Eight strictly correlated electrons in a dome-shaped cloud

In continuous three-dimensional space, eight electrons have a density ρ ∝ (1 − r²/4)² for r < 2. Pairs at distance d repel with w = 1/d. V is the least mean repulsion of any plan, a joint distribution of the 8 positions with density ρ.

Bounds on V and on integrals are rounded outwards (lower ones down, upper ones up), and percentages come from the printed numbers unless stated otherwise. The tangent's constant term is rounded down.

For a closed-form bound, project each position stereographically to a unit vector X in four dimensions, with r = 1.1 on the equator. Then 1/d = cc′/|X − X′| for c² = 2.2/(1.21 + r²). By its tangent in |X − X′|² near 1.5², 1/|X − X′| is at least 0.7037 + 0.2963 X·X′. The pair sums are squares of Σc and ΣcX less self-terms, and a mean square is at least the squared mean. With ∫ρc ≥ 7.726, ∫ρc² ≤ 7.654 and |∫ρcX| ≥ 0.82, this gives V ≥ ½[0.7037(7.726² − 7.654) + 0.2963(0.82² − 7.654)] ≥ 17.2.

Upper bounds. The mean number N(r) within r is 1, 2, … at r = 0.637, 0.827, 0.975, 1.11, 1.24, 1.37, 1.54. Cut ρ into 1600 thin shells of equal weight, deal them into 200 equally likely configurations, optimize each one's angles and rotate it at random. Placing electrons at N(r) = t, 1 + t, 2 + t, … for 0 < t < 1 gives V ≤ 17.9837, the zigzag t, 2 − t, 2 + t, 4 − t, 4 + t, … gives 17.9337, and annealing the deal gives 17.9098 (4 s).

Lower bounds. Suppose w ≥ g = u(r) + u(r′) + Σ_{l≤L} K_l(r, r′) P_l(cos θ) at all radii and mutual angles θ, where each kernel K_l is positive semidefinite. Summed over all pairs and self-pairs, its term is a sum of squared multipole moments, which average at least those of ρ (zero for l > 0). So V ≥ 7∫ρu + ½∬ρρK₀ − ½Σ∫ρK_l(r, r). A semidefinite program finds g in 18 radial splines, and interval arithmetic checks it everywhere, lowering it slightly where needed. Gaps to the best plan are relative to its repulsion:
L | unknowns | V ≥ | gap | time | g at r = r′ = 1.1
0 | 171 | 13.5230 | 24% | 4 s | 0.455
1 | 342 | 17.2804 | 3.5% | 4 s | 0.638 + 0.259 cos θ
2 | 513 | 17.8136 | 0.54% | 5 s | 0.693 + 0.342 cos θ + 0.103 P₂
3 | 684 | 17.8846 | 0.14% | 5 s | 0.721 + 0.391 cos θ + 0.160 P₂ + 0.038 P₃
4 | 855 | no gain | 0.14% | 7 s | 0.721 + 0.391 cos θ + 0.160 P₂ + 0.038 P₃
Terms of g under 0.0005 in size are left out.

So 17.8846 ≤ V ≤ 17.9098. What follows is uncertified. In the best plan, multipole fluctuations account for 3% of the unrounded gap (l = 0), 16% (l = 1), 21% (l = 2) and 6% (l = 3). The rest is any other l, w − g on the plan's pairs, and discretization.

The bound's derivative approximates the Kantorovich potential v = δV/δρ; a trap −v would balance the repulsion. The last three columns are averages over the best plan, for an electron at r and for the count within r:
r | N(r) | ρ | v − v(1.8) | r² × outward force | distance to nearest neighbour | count's variance
0.36 | 0.20 | 0.98 | 2.86 | 0.16 | 1.2 | 0.16
0.53 | 0.60 | 0.90 | 2.60 | 0.52 | 1.1 | 0.24
0.71 | 1.34 | 0.80 | 2.24 | 1.08 | 1.1 | 0.26
0.85 | 2.14 | 0.70 | 1.93 | 1.61 | 1.2 | 1.02
0.96 | 2.89 | 0.62 | 1.68 | 2.06 | 1.4 | 1.95
1.1 | 3.94 | 0.51 | 1.36 | 2.75 | 1.2 | 0.42
1.2 | 4.71 | 0.43 | 1.14 | 3.18 | 1.2 | 1.60
1.3 | 5.47 | 0.35 | 0.925 | 3.60 | 1.2 | 1.83
1.4 | 6.18 | 0.27 | 0.718 | 3.97 | 1.3 | 0.96
1.5 | 6.80 | 0.20 | 0.522 | 4.31 | 1.3 | 0.59
1.6 | 7.30 | 0.14 | 0.337 | 4.61 | 1.4 | 0.24
1.8 | 7.89 | 0.038 | 0 | 5.10 | 1.4 | 0.10

How closely the rounded series for g follow w at r = r′ = 1.1:
θ | w | L = 1 | L = 2 | L = 3
15° | 3.482 | 0.888 | 1.116 | 1.273
30° | 1.756 | 0.862 | 1.054 | 1.172
45° | 1.188 | 0.821 | 0.961 | 1.031
60° | 0.909 | 0.768 | 0.851 | 0.880
75° | 0.747 | 0.705 | 0.740 | 0.745
90° | 0.643 | 0.638 | 0.642 | 0.641
105° | 0.573 | 0.571 | 0.563 | 0.569
120° | 0.525 | 0.509 | 0.509 | 0.522
150° | 0.471 | 0.414 | 0.461 | 0.470
180° | 0.455 | 0.379 | 0.454 | 0.452

Each program's dual is a relaxed pair distribution. In any plan 8 + 2⟨Σ_{i<j} P_l(cos θ)⟩ is a mean square, but these distributions need to keep it nonnegative only for l ≤ L:
l | L = 1 | L = 2 | L = 3 | plan
1 | 0.1 | 0.2 | 0.3 | 0.2
2 | −17 | 0.3 | 0.6 | 0.4
3 | 18 | −10 | 0.5 | 0.6
4 | 22 | 32 | 17 | 18
5 | −2.1 | 1.6 | 10 | 5
6 | 0.3 | 13 | 10 | 14

Some of the plan's configurations, as radii and angles from the outermost, with their repulsion before rounding:
1.4 at 0°, 1.3 at 112°, 1.2 at 89°, 1.2 at 89°, 1.0 at 87°, 1.0 at 88°, 0.99 at 170°, 0.29 at 42°: repulsion 18.2
1.8 at 0°, 1.1 at 95°, 1.1 at 95°, 1.1 at 93°, 1.1 at 93°, 1.1 at 93°, 0.95 at 179°, 0.42 at 3°: repulsion 18.1
1.7 at 0°, 1.4 at 119°, 1.4 at 117°, 1.3 at 113°, 0.88 at 68°, 0.82 at 64°, 0.79 at 62°, 0.50 at 178°: repulsion 17.7
1.7 at 0°, 1.5 at 123°, 1.4 at 112°, 1.3 at 109°, 0.90 at 72°, 0.84 at 68°, 0.67 at 57°, 0.56 at 178°: repulsion 17.7
1.6 at 0°, 1.6 at 123°, 1.4 at 112°, 1.3 at 105°, 0.93 at 75°, 0.81 at 69°, 0.62 at 56°, 0.61 at 179°: repulsion 17.7